Handy–Bessis bounds for the potential −4/r + r⁴ (three dimensions, ℓ = 0)

A particle in three dimensions has H = ½p² + V(r), with V = −4/r + r⁴ and ħ = m = 1. Its angular momentum is ℓ = 0. Bound the lowest level of this sector, E₀.

Bounds, including derived ones, are rounded outwards (lower ones down, upper ones up). Widths and widening factors come from the printed numbers.

The reduced radial function u obeys −0.5u″ + Uu = Eu, with U = V, and vanishes at the origin like r. The lowest state has no node, so μₜ = ∫rᵗ Gu dr, with G = r, are the moments of a positive measure. For a test function Gh, (H − E)Gh = GR with
  R = −0.5h″ − r⁻¹h′ + (r⁴ − 4r⁻¹ − E)h.
At E = E₀, ∫GRu dr = 0. Taking h = rᵗ gives
  μₜ₊₄ − Eμₜ − 4μₜ₋₁ − 0.5t(t + 1)μₜ₋₂ = 0
With μ₀ = 1, in terms of E, μ₁, μ₋₁, μ₂ and μ₃,
  μ₄ = E + 4μ₋₁
  μ₅ = 4 + Eμ₁ + μ₋₁
  μ₆ = 3 + 4μ₁ + Eμ₂
  μ₇ = 6μ₁ + 4μ₂ + Eμ₃

Their Hankel matrix must be positive, also when weighted by r⁻¹. For instance,
  μ₂μ₄ − μ₃² = Eμ₂ + 4μ₂μ₋₁ − μ₃² ≥ 0
  μ₃μ₅ − μ₄² = −E² + 4μ₃ − 8Eμ₋₁ + Eμ₁μ₃ + μ₃μ₋₁ − 16μ₋₁² ≥ 0
Where that fails, some h has R > 0, which the integral above forbids at E₀. At E = −8.6,
  h = r⁶ − 7r⁵ + 20r⁴ − 30.5r³ + 27.3r² − 14.22r + 3.546
  h′ = 6r⁵ − 35r⁴ + 80r³ − 91.5r² + 54.6r − 14.22
  h″ = 30r⁴ − 140r³ + 240r² − 183r + 54.6
  R = r¹⁰ − 7r⁹ + 20r⁸ − 30.5r⁷ + 35.9r⁶ − 78.42r⁵ + 182.546r⁴ − 237.3r³ + 156.78r² − 48.492r + 5.4756 + 0.036r⁻¹
R is positive for r > 0, with minimum 0.015 at r ≈ 0.350. As h > 0 too, the local energy E + R/h exceeds E, and E₀ > −8.6 (Barta).
At E = −7,
  h = r⁶ + 500r⁵ − 3000r⁴ + 7300r³ − 9200r² + 6200r − 1800
  h′ = 6r⁵ + 2500r⁴ − 12000r³ + 21900r² − 18400r + 6200
  h″ = 30r⁴ + 10000r³ − 36000r² + 43800r − 18400
  R = r¹⁰ + 500r⁹ − 3000r⁸ + 7300r⁷ − 9193r⁶ + 9696r⁵ − 24821r⁴ + 55600r³ − 63600r² + 36400r − 9800 + 1000r⁻¹
R is positive for r > 0, with minimum 27 at r ≈ 0.829. Here h changes sign at r ≈ 0.995. Kept only where h < 0, so that hR < 0, the test function is a trial state of energy below E, so E₀ < −7.
The table has the best bounds found as more moments are used, each with an exactly checked h. Diagonalization guides the search for E. The interval's width is relative to the first excitation energy in this sector, E₁ − E₀ ≈ 8.23.

moments up to | matrix size | E₀ | width | seconds
r⁴ | 3 | none | — | 0.01
r⁶ | 4 | ≥ −32.2 | — | 0.03
r⁸ | 5 | [−12.0, −4.8] | 0.87 | 0.03
r¹⁰ | 6 | [−8.39, −7.2] | 0.14 | 0.03
r¹² | 7 | [−7.960, −7.83] | 0.016 | 0.04
r¹⁴ | 8 | [−7.9246, −7.915] | 0.0012 | 0.05
r¹⁶ | 9 | [−7.92226, −7.92167] | 7.2×10⁻⁵ | 0.1
r²⁰ | 11 | [−7.9221135, −7.9221100] | 4.3×10⁻⁷ | 0.1
r²⁴ | 13 | [−7.92211261, −7.92211259] | 2.4×10⁻⁹ | 0.2

With moments up to r¹²: leaving out the matrix weighted by r⁻¹ widens the interval to [−7.960, −0.1], by a factor of 60. Any positive factor may multiply both the measure and the test function, which changes the recursion. With moments up to r¹², and factors scaled to the diagonalized state's size:

factor | E₀ | width
exp(−2r) | [−7.92219, −7.92174] | 5.5×10⁻⁵
exp(−4r) | [−7.92235, −7.92199] | 4.4×10⁻⁵
exp(−10r) | [−7.9242, −7.890] | 0.0042
exp(−2r²) | [−7.942, −7.884] | 0.0070
exp(−4r²) | [−112.5, −7.881] | 13
exp(−10r²) | ≤ −7.48 | —

With the factor exp(−4r),
  R = −0.5h″ + (4 − r⁻¹)h′ + (r⁴ − 8 − E)h
  μₜ₊₄ − [8 + E]μₜ + 4tμₜ₋₁ − 0.5t(t + 1)μₜ₋₂ = 0
At E = −8.03,
  h = r² − 10r + 700
  h′ = 2r − 10
  h″ = 2
  R = r⁶ − 10r⁵ + 700r⁴ + 0.03r² + 7.7r − 22 + 10r⁻¹
R is positive for r > 0, with minimum 19 at r ≈ 0.319. Also h > 0, so E₀ > −8.03.
At E = −7.918,
  h = r⁴ + 0.37r² − 0.02r − 9.7
  h′ = 4r³ + 0.74r − 0.02
  h″ = 12r² + 0.74
  R = r⁸ + 0.37r⁶ − 0.02r⁵ − 9.782r⁴ + 16r³ − 10.03034r² + 2.96164r − 0.3946 + 0.02r⁻¹
R is positive for r > 0, with minimum 0.0063 at r ≈ 0.147. Here h changes sign at r ≈ 1.71, so E₀ < −7.918.

moments up to | E₀ with this factor | width | seconds
r⁴ | none | — | 0.2
r⁶ | [−8.00, −7.68] | 0.039 | 0.03
r⁸ | [−7.946, −7.9193] | 0.0032 | 0.04
r¹⁰ | [−7.92252, −7.9194] | 3.8×10⁻⁴ | 0.04
r¹² | [−7.92235, −7.92199] | 4.4×10⁻⁵ | 0.05
r¹⁴ | [−7.922137, −7.922093] | 5.3×10⁻⁶ | 0.06
r¹⁶ | [−7.9221150, −7.9221080] | 8.5×10⁻⁷ | 0.07
r²⁰ | [−7.92211264, −7.92211247] | 2.1×10⁻⁸ | 0.1

Together, these bounds put E₀ in [−7.92211261, −7.92211259]. E₀ is concave in the coefficient of r⁻¹ in V, with slope ⟨r⁻¹⟩. The same method gives E₀ ≥ −8.1266572 at −4.05 and E₀ ≥ −7.7199024 at −3.95. The chords to E₀ ≤ −7.92211259 at −4 put ⟨r⁻¹⟩ in [4.044, 4.091], and diagonalization gives 4.068.

Perturbation theory about the Coulomb potential −4/r, whose lowest state is r exp(−4r), multiplies that state by 1 + h₁ + h₂ + …, with
  h₁ = (−75r² − 100r³ − 120r⁴ − 128r⁵)/2560
  h₂ = (20827125r² + 27769500r³ + 34295400r⁴ + 37445760r⁵ + 36403200r⁶ + 31795200r⁷ + 21657600r⁸ + 12124160r⁹ + 4718592r¹⁰)/3774873600
Its partial sums, of the terms as rounded, compare with the best bounds on E₀ as follows.

order | energy term | sum | (sum − nearer bound)/(E₁ − E₀)
0 and 1 | −4051/512 ≈ −7.91211 | −7.91211 | 0.0012
2 | ≈ −0.01655 | −7.92866 | −8.0×10⁻⁴
3 | ≈ 0.01830 | −7.91036 | 0.0014
4 | ≈ −0.06056 | −7.97092 | −0.0059
5 | ≈ 0.47709 | −7.49383 | 0.052
6 | ≈ −7.76560 | −15.25943 | −0.89

Let E* be the lowest level for ℓ = 1. With test functions r² exp(−4r) h,
  R = −0.5h″ + (4 − 2r⁻¹)h′ + (r⁴ − 8 + 4r⁻¹ − E)h
  μₜ₊₄ − [8 + E]μₜ + 4(t + 1)μₜ₋₁ − 0.5t(t + 3)μₜ₋₂ = 0
  μ₄ = 8 + E − 4μ₋₁
  μ₅ = −8 + 8μ₁ + Eμ₁ + 2μ₋₁
  μ₆ = 5 − 12μ₁ + 8μ₂ + Eμ₂
At E = −1,
  h = r⁴ − 10r³ + 30r² + 10r + 9
  h′ = 4r³ − 30r² + 60r + 10
  h″ = 12r² − 60r + 60
  R = r⁸ − 10r⁷ + 30r⁶ + 10r⁵ + 2r⁴ + 90r³ − 384r² + 380r − 133 + 16r⁻¹
R is positive for r > 0, with minimum 0.15 at r ≈ 0.902. Also h > 0, so E* > −1.
At E = −0.5,
  h = r⁴ − 1.3r³ − 0.15r² − r − 0.38
  h′ = 4r³ − 3.9r² − 0.3r − 1
  h″ = 12r² − 7.8r − 0.3
  R = r⁸ − 1.3r⁷ − 0.15r⁶ − r⁵ − 7.88r⁴ + 29.75r³ − 33.675r² + 17.4r − 4.4 + 0.48r⁻¹
R is positive for r > 0, with minimum 0.017 at r ≈ 0.583. Here h changes sign at r ≈ 1.77, so E* < −0.5.
Moments up to r²⁰ put E* in [−0.634405, −0.634391], and E* − E₀ in [7.2877075, 7.2877217].